The ground-state spin of Cr₆Ni₄ as a supertetrahedron

Sites 1, 2, 3, 4 are Ni²⁺ (s = 1); sites 5…10 are Cr³⁺ (s = 3/2). H = Σ J Sᵢ·Sⱼ over 24 bonds (model values, cm⁻¹):
J = 20 on 1–5, 1–6, 1–7, 2–5, 2–8, 2–9, 3–6, 3–8, 3–10, 4–7, 4–9, 4–10, 5–6, 5–7, 5–8, 5–9, 6–7, 6–8, 6–10, 7–9, 7–10, 8–9, 8–10, 9–10
Without diagonalizing, which total spin from 0 to 13 has the least energy E(S)? M is the total Sᶻ.

Bounds are rounded outwards (lower ones down, upper ones up). Differences and the percentage come from the printed bounds.

Lieb–Mattis fails on the loop 1–5–6–1, with its 3 antiferromagnetic bonds. A best collinear state turns 3, 4, 5, 7, 8 down and frustrates 1–6, 2–9, 3–8, 4–7, 5–7, 5–8, 6–10, 9–10, for an energy −900 + 2×300 = −300 and |M| = 0. Others tie with it at |M| = 1.

S(A) sums the spins on the sites A, and a ⊗ b → c gives the sizes of two spins and of their sum. In a coupled state Sᵢ acts as gᵢS(A) (projection theorem), with g = 1 at first. Joining A to B adds the energy K times the product S(A)·S(B), where K = Σ J gᵢgⱼ over the bonds between them:
  Align S(1,3) to 2: g = 1/2.
  Align S(2,4) to 2: g = 1/2.
  Align S(5,10) to 3: g = 1/2.
  Align S(7,8) to 3: g = 1/2.
  S(1,3) with S₆, 2 ⊗ 3/2 → 1/2: product (0.75 − 6 − 3.75)/2 = −4.5, K = 2×20×(1/2) = 20, energy −90; g scales by (6 − 4.5)/0.75 = 2 and −1.
  S(1,3,6) with S₉, 1/2 ⊗ 3/2 → 2: product (6 − 0.75 − 3.75)/2 = 0.75, K = 0, energy 0; g scales by (0.75 + 0.75)/6 = 1/4 and 3/4.
  S(1,3,6,9) with S(2,4), 2 ⊗ 2 → 0: product (0 − 6 − 6)/2 = −6, K = 2×20×(1/2)×(3/4) = 15, energy −90.
  S(5,10) with S(7,8), 3 ⊗ 3 → 0: product (0 − 12 − 12)/2 = −12, K = 4×20×(1/2)×(1/2) = 20, energy −240.
So min E ≤ −2×90 − 240 = −420, with S = 0. A matrix-product state certifies E(1) ≤ −434.11. Any sector with a lower bound above that is out.

Split H − 60M into solvable pieces, whose minima add up to a lower bound. M′ is a piece's own M:
  10 S(1,5,6,7)² − 30M′ is least at spin 1/2: 10×0.75 − 30×(1/2) = −7.5; likewise S(2,5,8,9)², S(3,6,8,10)² and S(4,7,9,10)²
The pieces' fields total 30 on 1, 2, 3, 4; 2×30 = 60 on 5…10. The field missing on single spins costs at most 4×30×1 = 120. Subtract the squares' s(s+1) terms, 530. The sum is −4×7.5 − 120 − 530 = −680, so at M = S, E(S) ≥ −680 + 60S. That reaches −434.11 at S ≈ 4.10, and excludes S ≥ 5.

A moment bound minimizes ⟨H⟩ requiring only ⟨O†O⟩ ≥ 0 for spin polynomials O of a given degree (at degree 3, scalars and vectors on connected sites), and that S² acts as S(S+1) in the moments used. Optimality adds two facts about a sector's lowest state: ⟨[H, Sᵢ·Sⱼ×Sₖ]⟩ = 0, and ⟨[O, [H, O]]⟩ ≥ 0 for O = Σ c Sᵢ·Sⱼ. Certified bounds on E(S) (costs are for S = 1), with a dash where one wasn't run:
S | multiplets | degree 1 (5 moments, <0.1 s) ≥ | degree 2 (69, <0.1 s) ≥ | + optimality (69, 0.2 s) ≥ | + degree 3 (535, 1 s) ≥ | trial ≤
0 | 1818 | −530.01 | −448.78 | −447.51 | −438.81 | −433.52
1 | 5002 | −530.01 | −449.36 | −448.59 | −440.27 | −434.11
2 | 7005 | −530.01 | −442.89 | −441.37 | −434.21 | −428.98
3 | 7533 | −525.96 | −420.93 | – | – | –
4 | 6777 | −502.99 | −378.96 | – | – | –
The spins not listed are already excluded.

Degree 1 removes none; degree 2 removes S = 3 and 4; optimality removes none; degree 3 removes none. E(1) is enclosed to 6.16 cm⁻¹ (1.4% of 434.11). The bounds don't decide among S = 0, 1 and 2. The trial energy for S = 0 is 0.59 cm⁻¹ above that for 1, and E(0) is enclosed to 5.29.

Uncertified mean ⟨Sᶻᵢ⟩ at M = S = 1 in the last relaxation (trial state in brackets): 0.47 (0.49) on {1,2,3,4}, −0.14 (−0.16) on {5…10}. Over all sites they add up to M, apart from rounding.